The Neumann gap of a dodecomino

· · · · A · ·
· · · · B · ·
· · · · C · ·
· · D E F G H
· · I · · · ·
J K L · · · ·

With ∂ψ/∂n = 0 on the boundary of these 12 unit squares, the continuum −∇² has λ₁ = 0. Bound λ₂. Where is its eigenfunction steepest?

Bounds are rounded outwards (lower ones down, upper ones up). Widths come from the printed bounds.

Let m be the mean of ψ on a square. Over adjacent pairs, Σ(m − m′)² ≤ ∫|∇ψ|², and the variance within the squares is at most ∫|∇ψ|²/π². Adding the variances between and within them gives 1/λ₂ ≤ 1/a + 1/π², where a is the gap of the squares' graph Laplacian.

The graph is a tree. Join every pair of squares by its path. By Cauchy–Schwarz, 12/a is at most the largest total length of the paths through one link.

link | smaller side | sizes | each side's summed distances to it | total length
DE | DIJKL | 5, 7 | 10, 15 | 5×7 + 7×10 + 5×15 = 180
EF | DEIJKL | 6, 6 | 15, 9 | 6×6 + 6×15 + 6×9 = 180
DI | IJKL | 4, 8 | 6, 22 | 4×8 + 8×6 + 4×22 = 168
IL | JKL | 3, 9 | 3, 30 | 3×9 + 9×3 + 3×30 = 144
CF | ABC | 3, 9 | 3, 24 | 3×9 + 9×3 + 3×24 = 126
KL | JK | 2, 10 | 1, 39 | 2×10 + 10×1 + 2×39 = 108
BC | AB | 2, 10 | 1, 33 | 2×10 + 10×1 + 2×33 = 96
FG | GH | 2, 10 | 1, 27 | 2×10 + 10×1 + 2×27 = 84
JK | J | 1, 11 | 0, 49 | 11 + 49 = 60
AB | A | 1, 11 | 0, 43 | 11 + 43 = 54
GH | H | 1, 11 | 0, 37 | 11 + 37 = 48

So a ≥ 1/15 and λ₂ ≥ 0.0662. The Laplacian has the diagonal (1, 2, 2, 2, 2, 3, 2, 1, 2, 1, 2, 2). With 0.0891 taken off it, the pivots are 0.911, 0.813, 0.681, 1.91, 1.39, 0.722, 0.526, −0.992, 1.47, 0.911, 0.813, 0.00083. Only H's is negative, so a > 0.0891 and λ₂ ≥ 0.0883. From above, try a bilinear ψ with these corner values:

  ·   ·   ·   · −18 −18   ·   ·
  ·   ·   ·   · −17 −17   ·   ·
  ·   ·   ·   · −14 −14   ·   ·
  ·   ·   6   3  −7 −11 −13 −14
  ·   ·   9   6  −5 −10 −13 −14
 24  23  17  15   ·   ·   ·   ·
 24  22  20  18   ·   ·   ·   ·

Summed from A to L, ∫|∇ψ|² = (6 + 54 + 190 + 108 + 700 + 136 + 40 + 6 + 472 + 16 + 118 + 78)/6 = 962/3, ∫ψ² = (11028 + 8676 + 4852 + 1350 + 370 + 2518 + 4990 + 6564 + 5206 + 19468 + 15184 + 11064)/36 = 45635/18 and ∫ψ = 1/4. Without its mean, ψ gives λ₂ ≤ 0.127. On triangles of diameter h, Crouzeix–Raviart elements with Liu's correction, and conforming linear ones, give these lower and upper bounds:

h | edges | lower | upper | width/upper | time
1 | 85 | 0.099 | 0.127 | 22% | 30 ms
1/2 | 314 | 0.105 | 0.117 | 10% | 20 ms
1/4 | 1204 | 0.1084 | 0.1125 | 3.6% | 40 ms
1/8 | 4712 | 0.1095 | 0.1112 | 1.5% | 0.2 s (also bounding λ₃ to λ₆)

As the last mesh also gives λ₃ ≥ 0.317, the level is simple. An accurate trial state spends these percentages of its kinetic energy in each square, uncertified:

 ·  ·  ·  · <1  ·  ·
 ·  ·  ·  ·  3  ·  ·
 ·  ·  ·  ·  8  ·  ·
 ·  · 12 29 11  2 <1
 ·  · 22  ·  ·  ·  ·
 1  6  6  ·  ·  ·  ·

D, E and I take 63% of it, on 25% of the area.